Moment hierarchy for the spin-1/2 Heisenberg model on the star lattice, J = (1, 0.4)

Spins 1/2 sit on the infinite star lattice (3.12²). Its 2D cell has six sites (A1 to A6), and A6(0,−1) is A6 shifted by (0,−1) cells. Each cell's nine bonds form two symmetry classes:
class 1, J₁ = 1: A1–A2, A1–A3, A2–A3, A4–A5, A4–A6, A5–A6 (making triangles)
class 2, J₂ = 0.4: A1–A6(0,−1), A2–A4, A3–A5(−1,0) (making dimers)
H = Σ J Sᵢ·Sⱼ counts each bond once, with ħ = 1. Bound the ground-state energy per site, e.

Bounds and proved ranges are rounded outwards (lower ends down, upper ends up), and a tiny safety margin can shift even round values. Gaps and percentages come from the printed numbers.

Let c₁, c₂ be the means of ⟨S·S⟩ over each class. Then e = c₁ + 0.2 c₂. Adding angular momenta shows 2c₁ + c₂ ≥ −5/4 on a three-arm star (A1, A2, A3, A6(0,−1)) and 3c₁ ≥ −3/4 on a triangle (A1, A2, A3). Multiplying by 0.2 and 0.2 and summing gives e ≥ −0.4000.

Any state bounds e from above. These repeat a unit along the given cell vectors, perhaps with commuting or disjoint gates on top, so that interval arithmetic can evaluate them on the infinite lattice.
optimized unit | repeated by | e ≤
six unentangled spins | (1,0) (0,1) | −0.175 + 10⁻⁶
six spins with 9 commuting gates exp(−iθSᶻSᶻ), one a bond, in local axes | (1,0) (0,1) | −0.3 + 10⁻⁶
one 12-site cluster | (1,0) (1,−2) | −0.3025
one 12-site cluster joined by one 4-site, one 3-site and one 2-site gate | (1,0) (1,−2) | −0.3046

The matrix ⟨P†Q⟩ over any list of operators is positive semidefinite in every state. A ground state averaged over symmetries keeps its energy, so entries can be equated under translations and 12 point operations, and many vanish or coincide by spin symmetries and time reversal. Optimizing over the remaining entries, or moments, is a semidefinite program, whose dual certificate is verified in interval arithmetic. The list is centred on A1, with 1 included, and reach is the sum of an operator's sites' distances from the centre, in bonds. For example, with A1, A2, A6(0,−1) as sites 0 to 2, the matrix's real part, summed over components, includes
P \ Q | S₀ | S₁ | S₂ | iS₀×S₁ | iS₀×S₂
S₀ | 3/4 | c₁ | c₂ | −c₁ | −c₂
S₁ | c₁ | 3/4 | ⟨S₁·S₂⟩ | c₁ | 0
S₂ | c₂ | ⟨S₁·S₂⟩ | 3/4 | 0 | c₂
iS₀×S₁ | −c₁ | c₁ | 0 | 3/8 − (1/2)c₁ | (1/2)⟨S₁·S₂⟩
iS₀×S₂ | −c₂ | 0 | c₂ | (1/2)⟨S₁·S₂⟩ | 3/8 − (1/2)c₂

rung | operators added (how many) | moments | e ≥ | relative gap to −0.3046 | uncertified c₁, c₂ | seconds
1 | Sᵢ to reach 1 (4) | 3 | −0.5251 | 72% | −0.38, −0.75 | <0.1
2 | Sᵢ to reach 8 (81) | 99 | −0.5251 | 72% | −0.38, −0.75 | 0.1
3 | Sᵢ·Sⱼ on bonds to reach 14 (85) | 242 | −0.3830 | 26% | −0.25, −0.66 | 0.4
4 | Sᵢ×Sⱼ on bonds to reach 14 (85) | 525 | −0.3438 | 13% | −0.25, −0.47 | 1
5 | rank-2 SᵢSⱼ on bonds to reach 14 (85) | 525 | −0.3438 | 13% | −0.25, −0.47 | 1
6 | products of spins two steps apart to reach 5 (48) | 981 | −0.3302 | 8.4% | −0.24, −0.45 | 4
7 | three-spin products to reach 5 (40) | 1372 | −0.3228 | 6.0% | −0.24, −0.40 | 5
8 | Sᵢ·Sⱼ on bonds to reach 16 (110); Sᵢ×Sⱼ on bonds to reach 16 (110); rank-2 SᵢSⱼ on bonds to reach 16 (110); products of spins two steps apart to reach 14 (354); three-spin products to reach 15 (280) | 5474 | −0.3218 | 5.6% | −0.24, −0.40 | 140
Rank 2 is the symmetric traceless part of the tensor product, and pairs two steps apart get all three products. Three-spin products live on connected triples, as Sᵢ(Sⱼ·Sₖ) and Sᵢ·(Sⱼ×Sₖ). The levels of a two-arm star require c₁ + c₂ ≥ −1, but rungs 1 and 2 have −1.13 and −1.13. Rung 3 has −0.91.

Starting from rung 7's −0.3228, each group of operators is either dropped or extended by one shell, and the extensions' gains were used to choose rung 8:
operators | e ≥ if dropped | next reach (how many) | moments | e ≥ if extended
Sᵢ | −0.3236 | not run | – | –
Sᵢ·Sⱼ on bonds | −0.3233 | 15 (104) | 1431 | −0.3227
Sᵢ×Sⱼ on bonds | −0.3249 | 15 (104) | 1489 | −0.3227
rank-2 SᵢSⱼ on bonds | −0.3228 | 15 (104) | 1548 | −0.3228
products of spins two steps apart | −0.3231 | 6 (72) | 1516 | −0.3226
three-spin products | −0.3302 | 6 (64) | 1605 | −0.3225
Dropping three-spin products costs most, 0.0074 or 41% of that rung's gap. Adding Sᵢ·Sⱼ on bonds gained 0.1421 at first, but only 0.0005 of that is lost by dropping them now.

Rung 8 raises the −0.4000 worked out above to −0.3218, with a separate certificate that isn't printed. So −0.3218 ≤ e ≤ −0.3046, which is 0.1296 to 0.1468 below the unentangled state's −0.175. Diagonalizing 18 sites with periods (1,1) (1,−2) gives an uncertified −0.3176. Minimizing and maximizing a mean under rung 7 and e ≤ −0.3046 bounds it too.
symmetry-averaged mean | rung 8, uncertified | best trial state | proved range
c₁ | −0.241 | −0.241 | −0.251 to −0.195
c₂ | −0.402 | −0.316 | −0.547 to −0.272
S·S on A1–A4 (2 steps) | 0.079 | not run | −0.028 to 0.130
S·S on A1–A5 (3 steps) | −0.058 | not run | ≥ −0.333
S·S on A1–A2(0,−1) (3 steps) | −0.092 | not run | −0.207 to 0.206
S·S on A1–A2(−1,0) (4 steps) | 0.066 | not run | ≥ −0.191
S·S on A1–A1(0,1) (4 steps) | 0.030 | not run | not run

At other values of J₂, rung 7 and a state with commuting gates, its repeating unit and angles chosen afresh for each row, give these bounds, beside the rung's uncertified means:
J₂ | e ≥ | e ≤ | relative gap | c₁ | c₂ | S·S on A1–A4
−0.2 | −0.2700 | −0.2618 | 3.1% | −0.25 | 0.20 | −0.15
0 | −0.2501 | −0.2499 | 0.080% | −0.25 | −0.03 | −0.01
0.2 | −0.2845 | −0.2635 | 8.0% | −0.25 | −0.36 | 0.06
0.6 | −0.3659 | −0.3249 | 13% | −0.23 | −0.46 | 0.09
0.8 | −0.4147 | −0.3553 | 17% | −0.21 | −0.52 | 0.10
1.2 | −0.5290 | −0.4593 | 15% | −0.16 | −0.62 | 0.10